Ten s and d bosons between the U(5), O(6) and SU(3) limits: the lowest L = 4 level

In the interacting boson model of a nucleus, ten bosons occupy one s and five d states. With n_d the number of d bosons, d̃_m = (−1)^m d_(−m) and T_k = [d† × d̃] coupled to rank k,
H = 20 n_d − Q·Q + 5 T₄·T₄, Q = d†s + s†d̃ − 0.6 (√7/2) T₂,
in units of the quadrupole strength. Bound E, the lowest energy with angular momentum L = 4.

Bounds are rounded outwards (lower ones down, upper ones up), and gaps come from the printed numbers. In the pair matrices, diagonal elements are rounded down, and the others away from zero.

Q = 0.4 Q′ + 0.6 Q″ mixes generators of O(6) and SU(3), so Q·Q = 0.4 Q′·Q′ + 0.6 Q″·Q″ − 0.42 T₂·T₂. In the labels σ of O(6) and τ of O(5), Q′·Q′ = σ(σ + 4) − τ(τ + 3), while Q″·Q″ = C/2 − 3L(L + 1)/8 with the SU(3) Casimir C = λ² + μ² + λμ + 3λ + 3μ, and T₂·T₂ = [4n_d(n_d + 5) − 4τ(τ + 3) + L(L + 1)]/14. Also T₄·T₄ = 18n_d(n_d + 5)/35 − [3τ(τ + 3) + L(L + 1)]/14. So at L = 4, H = f − 0.4 σ(σ + 4) − 0.3 C, with f = (1171/35) n_d + (471/175) n_d² − (277/350) τ(τ + 3) − 143/70, and E is at least the sum of the parts' minima. This L allows τ = 2, 3, 4, 5, 6, … with n_d = τ, τ + 2, …, and f is least at n_d = 2, τ = 2. With σ ≤ 10 and C ≤ 20·23 (at λ = 20, μ = 0), E ≥ 23703/350 − 56 − 138 ≥ −126.28. The first two parts both conserve τ, and together are tridiagonal in n_d, since σ(σ + 4) = 10·14 − P†P with P = d̃·d̃ − s². At τ = 2 the diagonal is (11943/350, 45547/350, 88927/350, 142083/350, 41003/70) and the off-diagonal −0.4·(√1008, √1320, √936, √240), with no eigenvalue below 32.45. Next, τ = 3 has none below 67.76, τ = 4 none below 107.68 and τ = 5 none below 152.17, nor do the remaining τ. So E ≥ 32.45 − 138 ≥ −105.55.

H is also a sum over 45 pairs, once one-body terms are shared among 9 partners. On the pair states (s², d²) of spin 0, (sd, d²) of spin 2 and d² of spin 4, the pair Hamiltonian, rounded so that its lowest eigenvalues can only fall, is [−1.1112, −4.4722; −4.4722, 22.8222], [0.4855, 2.245; 2.245, 11.495] and 5.865, with lowest eigenvalues ≥ −1.9196, 0.0453 and 5.865. So E ≥ 45·(−1.9196) ≥ −86.39. Fixing ⟨L·L⟩ = 20 gives −60.88. That optimum is no state, since its unrounded moments give ⟨|d†s − s†d̃|²⟩ ≈ −3.0 and ⟨T₃·T₃⟩ ≈ −0.33.

Squares of one-body operators can't be negative, so they can be subtracted from H first, as can any multiple of L·L − 20, which vanishes in this sector. The best choice, rounded, is O₁†·O₁ + 0.766 (L·L − 20), with O₁ = −0.32 d†s + 0.98 s†d̃ + 0.13 (√7/2) T₂. The pair matrices become [−0.8845, −3.0697; −3.0697, 31.0541], [−0.9144, 2.0845; 2.0845, 15.2028] and −1.1808, with lowest eigenvalues ≥ −1.1769, −1.1797 and −1.1808. So E ≥ 45·(−1.1808) ≥ −53.14. Unrounded, the bound is −52.98. Reoptimized, it falls to −60.47 without the squares of rank 2, while any other one kind can be left out to these digits.

The lowest L = 4 states of the three symmetry limits, and diagonalization (159 states), give upper bounds. The relaxations' moments are uncertified.
source | bound on E | ⟨n_d⟩ | ⟨n_d²⟩ | ⟨Q·Q⟩ | ⟨T₄·T₄⟩
U(5) vibrator | ≤ −17.47 | 2.00 | 4.00 | 75.62 | 3.63
O(6) γ-soft rotor | ≤ 53.53 | 4.55 | 23.09 | 137.35 | 19.99
SU(3) rotor | ≤ 129.60 | 6.49 | 44.41 | 169.76 | 33.91
diagonalization | ≤ −35.24 | 2.45 | 6.71 | 113.93 | 5.92
with squares (30 ms) | ≥ −52.98 | 1.08 | 6.43 | 91.14 | 3.32
pairs and L·L (30 ms) | ≥ −60.88 | 0.83 | 8.33 | 98.92 | 4.28
So −52.98 ≤ E ≤ −35.24, with the lower bound from the unrounded squares, which aren't printed. Relative to the quadrupole energy 113.93, the gaps are 80% for the separate Casimirs, 62% for the tridiagonal bound, 23% for pairs with ⟨L·L⟩ fixed and 16% with squares. Those last two fix only the mean of L·L, and mixing 1/21 of the true L = 20 level into the L = 0 one meets that at the energy (1/21)·263.93 + (20/21)·(−67.58) ≈ −51.79, which no positivity condition could exclude.

Two lower bounds and the upper bound, for even L up to 8:
L | tridiagonal | with squares | E ≤
0 | −160.10 | −68.22 | −67.58
2 | −134.78 | −63.67 | −53.73
4 | −105.55 | −52.98 | −35.24
6 | −72.48 | −36.10 | −12.26
8 | −35.63 | −13.05 | 14.99
E(2) − E(0) lies between 3.91 and 14.49, and the ratio [E(4) − E(0)]/[E(2) − E(0)] between 1.05 and 8.28.